One qubit and two modes with anisotropic and rotating-wave coupling

With Pauli matrices X, Y, Z and untruncated oscillators a and b, in units of a's quantum,
H = a†a + b†b + [(0.6X − 0.3iY)a† + h.c.] + [(0.8X − 0.8iY)b† + h.c.].
Bound the ground energy E from below, by sums of squares and by constraints on the ground state's moments.

Bounds are rounded outwards (lower ones down, upper ones up). Gaps and percentages come from the printed numbers, unless stated otherwise.

H is real and commutes with Z(−1)^(a†a + b†b). A Ritz state with up to 8 quanta gives E ≤ −1.43075465, which is S ≈ 1.43 below the uncoupled level at 0. Dropping the squares A†A with A = 0.6X − 0.3iY + a and A†A with A = 0.8X − 0.8iY + b leaves −1.73 − 1.64Z, so E ≥ −3.3700, a gap of 1.4 S.

Any other squares A†A may be dropped too, if what remains acts on the qubit alone. Letting A combine a, a†, b, b† and qubit operators of the same symmetry gives −2.0840, closing 66% of that gap. Further terms in A, the best pair first:
Zb and Zb†: −1.5156, 96% closed (in their place, the pair with Za would reach about −1.8037).
Za and Za†: −1.4539, 99% closed.

Pruned and rounded, such a certificate is H = R + Σ Qᵢⱼvᵢ†vⱼ, with Q positive semidefinite and given by its lower triangle:
v = (X, iY, a, a†, b, b†, Zb, Zb†),
Q = [0.73; 0.14, 0.43; 0.4, −0.14, 0.89; 0.2, 0.16, 0, 0.11; 0.18, −0.1, −0.11, 0.01, 0.34; 0.21, 0.17, −0.01, 0.11, 0.02, 0.12; −0.25, 0.19, −0.14, −0.02, −0.14, −0.02, 0.34; 0.28, 0.22, 0.02, 0.14, 0.02, 0.14, −0.02, 0.2].
Expanding reproduces H's terms with oscillators, for example:
Xa: 0.4 + 0.2 = 0.6
iYa: 0.14 + 0.16 = 0.3
Xb: 0.18 + 0.21 + 0.19 + 0.22 = 0.8
iYb: 0.25 + 0.28 + 0.1 + 0.17 = 0.8
a†a: 0.89 + 0.11 = 1
b†b: 0.34 + 0.12 + 0.34 + 0.2 = 1
ab: −0.01 + 0.01 = 0
b†a: −0.11 + 0.11 = 0
b²: 0.02 − 0.02 = 0
Zab: 0.02 − 0.02 = 0
What remains is R = −1.59, so E ≥ −1.59. This short version closes 92% of the first gap.

Allowing every A that is linear in the oscillators is the same as minimizing ⟨H⟩ over moments of degree 2 with all ⟨A†A⟩ ≥ 0, and gives −1.4539. An eigenstate also has ⟨[H, O]⟩ = 0, which that optimum violates. Of the most violated cases, these four gain most, with shares from unrounded bounds:
[H, Xa] = −0.6 − 0.3Z − Xa + 0.6(Za² − Za†a) + 1.6(Zab − Zb†a) has the mean 0.18. Imposed alone, it closes 38% of what is left.
[H, Xb] = −0.8 − 0.8Z − Xb + 0.6(Zab − Za†b) + 1.6(Zb² − Zb†b) has the mean 0.22. Imposed alone, it closes 28% of what is left.
[H, iYa] = −0.3 − 0.6Z − iYa − 1.2(Za² + Za†a) − 1.6(Zab + Zb†a) has the mean −0.20. Imposed alone, it closes 19% of what is left.
[H, iYb] = −0.8 − 0.8Z − iYb − 1.2(Zab + Za†b) − 1.6(Zb² + Zb†b) has the mean −0.20. Imposed alone, it closes 15% of what is left.
A ground state has ⟨O†[H, O]⟩ ≥ 0 as well, since O cannot lower its energy. The cases that limit the fourth moments are
O = a²: ⟨1.2Xa†²a − 0.6iYa†²a + 2a†²a²⟩ ≤ 0.
O = ab: ⟨0.8Xa†b†a − 0.8iYa†b†a + 0.6Xa†b†b − 0.3iYa†b†b + 2a†b†ab⟩ ≤ 0.
O = b²: ⟨1.6Xb†²b − 1.6iYb†²b + 2b†²b²⟩ ≤ 0.

In the table O runs over the products whose commutator fits the degree, and ⟨Oᵢ†[H, Oⱼ]⟩ is a positive matrix.
constraints | moments | lower bound | gap/S | time
degree 2: squares | 17 | −1.4539 | 0.016 | 10 ms
and [H, O] | 17 | −1.4390 | 0.0058 | 10 ms
and O†[H, O] | 17 | −1.4390 | 0.0058 | 30 ms
degree 4: squares alone | 75 | −1.4539 | 0.016 | 50 ms
and O†[H, O] for O = a², ab, b² | 75 | −1.43127 | 3.6e-4 | 40 ms
and [H, O] | 75 | −1.43088 | 8.8e-5 | 40 ms
and O†[H, O] | 75 | −1.43075470 | 3.5e-8 | 90 ms
Squares of degree 4 alone gain nothing, as their quartic terms cannot cancel. The solver's residuals are bounded with the ground state's ‖aᵏψ‖ ≤ 0.9ᵏ and ‖bᵏψ‖ ≤ 1.6ᵏ, which follow from taking those powers for O. Maximizing ⟨H⟩ under the last row's constraints gives E ≤ −1.43045 with no trial state.

With ⟨H⟩ held below the Ritz bound, the sixth row encloses these moments of the equal mixture of ground states:
moment | first row's optimum (uncertified) | proved
⟨Xa⟩ | −0.432 | [−0.3452, −0.3445]
⟨iYa⟩ | −0.125 | [−0.1561, −0.1557]
⟨Xb⟩ | −0.587 | [−0.4862, −0.4853]
⟨iYb⟩ | −0.311 | [−0.3643, −0.3635]
⟨a²⟩ | 0.222 | [0.1599, 0.1604]
⟨a†a⟩ | 0.191 | [0.1307, 0.1312]
⟨b†b⟩ | 0.386 | [0.3048, 0.3058]